Handy–Bessis bounds for a superconducting island with Josephson energy 15 sin 2φ − 20 cos 3φ − sin 3φ

A superconducting island has H = 4n² + V in units of its charging energy e²/2C, with V = 15 sin 2φ − 20 cos 3φ − sin 3φ. The phase φ has period 2π, and n = −i d/dφ counts Cooper pairs, with no cut-off. V has a local minimum of −33.7 at φ ≈ 2.17; a local minimum of −22.0 at φ ≈ −0.149; a local minimum of −8.26 at φ ≈ −1.96; a local maximum of 7.57 at φ ≈ −1.14; a local maximum of 23.0 at φ ≈ −2.96; a local maximum of 33.3 at φ ≈ 0.995. Bound the lowest level, E₀.

Bounds, including derived ones, are rounded outwards (lower ones down, upper ones up). Widths come from the printed numbers.

The lowest state has no node, so cₜ = ∫ψ cos tφ dφ and sₜ = ∫ψ sin tφ dφ are the moments of a positive measure. For a test function h, (H − E)h = R with
  R = −4h″ + (15 sin 2φ − 20 cos 3φ − sin 3φ − E)h.
At E = E₀, ∫Rψ dφ = 0. Taking h = cos tφ and sin tφ gives
  −10cₜ₊₃ + [4t² − E]cₜ − 10cₜ₋₃ − 0.5sₜ₊₃ + 7.5sₜ₊₂ − 7.5sₜ₋₂ + 0.5sₜ₋₃ = 0
  0.5cₜ₊₃ − 7.5cₜ₊₂ + 7.5cₜ₋₂ − 0.5cₜ₋₃ − 10sₜ₊₃ + [4t² − E]sₜ − 10sₜ₋₃ = 0
With c₀ = 1, in terms of E, c₁, s₁, c₂, s₂ and c₃,
  s₃ = −E + 15s₂ − 20c₃
  s₄ = (−15E + 308c₁ − 2Ec₁ + 175s₁ − 40Es₁ − 40c₂ + 624s₂ − 600c₃)/401
  c₄ = (−300E + 145c₁ − 40Ec₁ + 292s₁ + 2Es₁ − 399c₂ + 4460s₂ − 5985c₃)/401
  s₅ = (120300 + 89775E − 54920c₁ + 11970Ec₁ + 75024s₁ − 1200Es₁ + 131932c₂ − 802Ec₂ − 1072000s₂ − 16040Es₂ + 1786500c₃)/160801
  c₅ = (−6015 − 9000E − 65424c₁ − 1200Ec₁ + 40840s₁ − 11970Es₁ + 238655c₂ − 16040Ec₂ + 241268s₂ + 802Es₂ − 269775c₃)/160801

Their Toeplitz matrix must be positive. Where that fails, some h has R > 0, which the integral above forbids at E₀. At E = −22,
  h = 8.6 + 6 cos φ − 6.5 sin φ − 3 sin 2φ + cos 3φ
  h″ = −6 cos φ + 6.5 sin φ + 12 sin 2φ − 9 cos 3φ
  R = 156.7 + 108.75 cos φ − 161.5 sin φ − 56.75 cos 2φ − 53 sin 2φ − 65.25 cos 3φ + 36.4 sin 3φ − 40.75 cos 4φ + 62 sin 4φ − 1.5 cos 5φ + 37.5 sin 5φ − 10 cos 6φ − 0.5 sin 6φ
R is positive, with minimum 2.5 at φ ≈ 2.17. As h > 0 too, the local energy E + R/h exceeds E, and E₀ > −22 (Barta).
The table has the best bounds found as more moments are used, each with an exactly checked h. Diagonalization guides the search for E. The interval's width is relative to the first excitation energy, E₁ − E₀ ≈ 8.08.

moments up to | matrix size | E₀ | width | seconds
harmonic 4 | 5 | [−31.9, 23.2] | 6.8 | 0.03
harmonic 6 | 7 | [−20.0, 1.4] | 2.6 | 0.03
harmonic 8 | 9 | [−16.1, −11.2] | 0.61 | 0.05
harmonic 10 | 11 | [−14.66, −13.92] | 0.092 | 0.06
harmonic 12 | 13 | [−14.334, −14.246] | 0.011 | 0.1
harmonic 14 | 15 | [−14.2941, −14.2862] | 9.8×10⁻⁴ | 0.2
harmonic 16 | 17 | [−14.29045, −14.28988] | 7.1×10⁻⁵ | 0.2
harmonic 20 | 21 | [−14.2901667, −14.2901650] | 2.1×10⁻⁷ | 0.4

E₀ is concave in the coefficient of sin 3φ in V, with slope ⟨sin 3φ⟩. The same method gives E₀ ≥ −14.3387601 at −1.3 and E₀ ≥ −14.2433784 at −0.7. The chords to E₀ ≤ −14.2901650 at −1 put ⟨sin 3φ⟩ in [0.1559, 0.1620], and diagonalization gives 0.1590.

Perturbation theory about the free island multiplies its lowest state by 1 + h₁ + h₂ + …, with
  h₁ = (−135 sin 2φ + 80 cos 3φ + 4 sin 3φ)/144
  h₂ = (−140400 cos φ + 2808000 sin φ − 91125 cos 4φ + 5616 cos 5φ − 112320 sin 5φ + 31920 cos 6φ + 3200 sin 6φ)/829440
Its energy term vanishes at order 3. Its partial sums, of the terms as rounded, compare with the best bounds on E₀ as follows.

order | energy term | sum | (sum − nearer bound)/(E₁ − E₀)
0 and 1 | 0 | 0 | 1.8
2 | −3629/288 ≈ −12.60 | −12.60 | 0.21
4 | ≈ −16.91 | −29.51 | −1.9
5 | ≈ −4.67 | −34.18 | −2.5
6 | ≈ −38.39 | −72.57 | −7.2

Let E* be the lowest level for V = 15 sin 2φ − 10 cos 3φ − sin 3φ. With test functions h,
  R = −4h″ + (15 sin 2φ − 10 cos 3φ − sin 3φ − E)h
  −5cₜ₊₃ + [4t² − E]cₜ − 5cₜ₋₃ − 0.5sₜ₊₃ + 7.5sₜ₊₂ − 7.5sₜ₋₂ + 0.5sₜ₋₃ = 0
  0.5cₜ₊₃ − 7.5cₜ₊₂ + 7.5cₜ₋₂ − 0.5cₜ₋₃ − 5sₜ₊₃ + [4t² − E]sₜ − 5sₜ₋₃ = 0
  s₃ = −E + 15s₂ − 10c₃
  s₄ = (−15E + 158c₁ − 2Ec₁ + 95s₁ − 20Es₁ − 20c₂ + 324s₂ − 300c₃)/101
  c₄ = (−150E + 65c₁ − 20Ec₁ + 142s₁ + 2Es₁ − 99c₂ + 2230s₂ − 1485c₃)/101
At E = −15,
  h = 22.3 + 16 cos φ − 16 sin φ − 10 sin 2φ + cos 3φ
  h″ = −16 cos φ + 16 sin φ + 40 sin 2φ − 9 cos 3φ
  R = 254.5 + 189 cos φ − 241.5 sin φ − 72 cos 2φ − 63.5 sin 2φ − 52 cos 3φ + 97.7 sin 3φ − 13 cos 4φ + 72 sin 4φ − 5 cos 5φ + 57.5 sin 5φ − 5 cos 6φ − 0.5 sin 6φ
R is positive, with minimum 2.4 at φ ≈ 2.19. Also h > 0, so E* > −15.
Moments up to harmonic 20 put E* in [−9.10391847, −9.10391836], and E* − E₀ in [5.18624653, 5.18624834].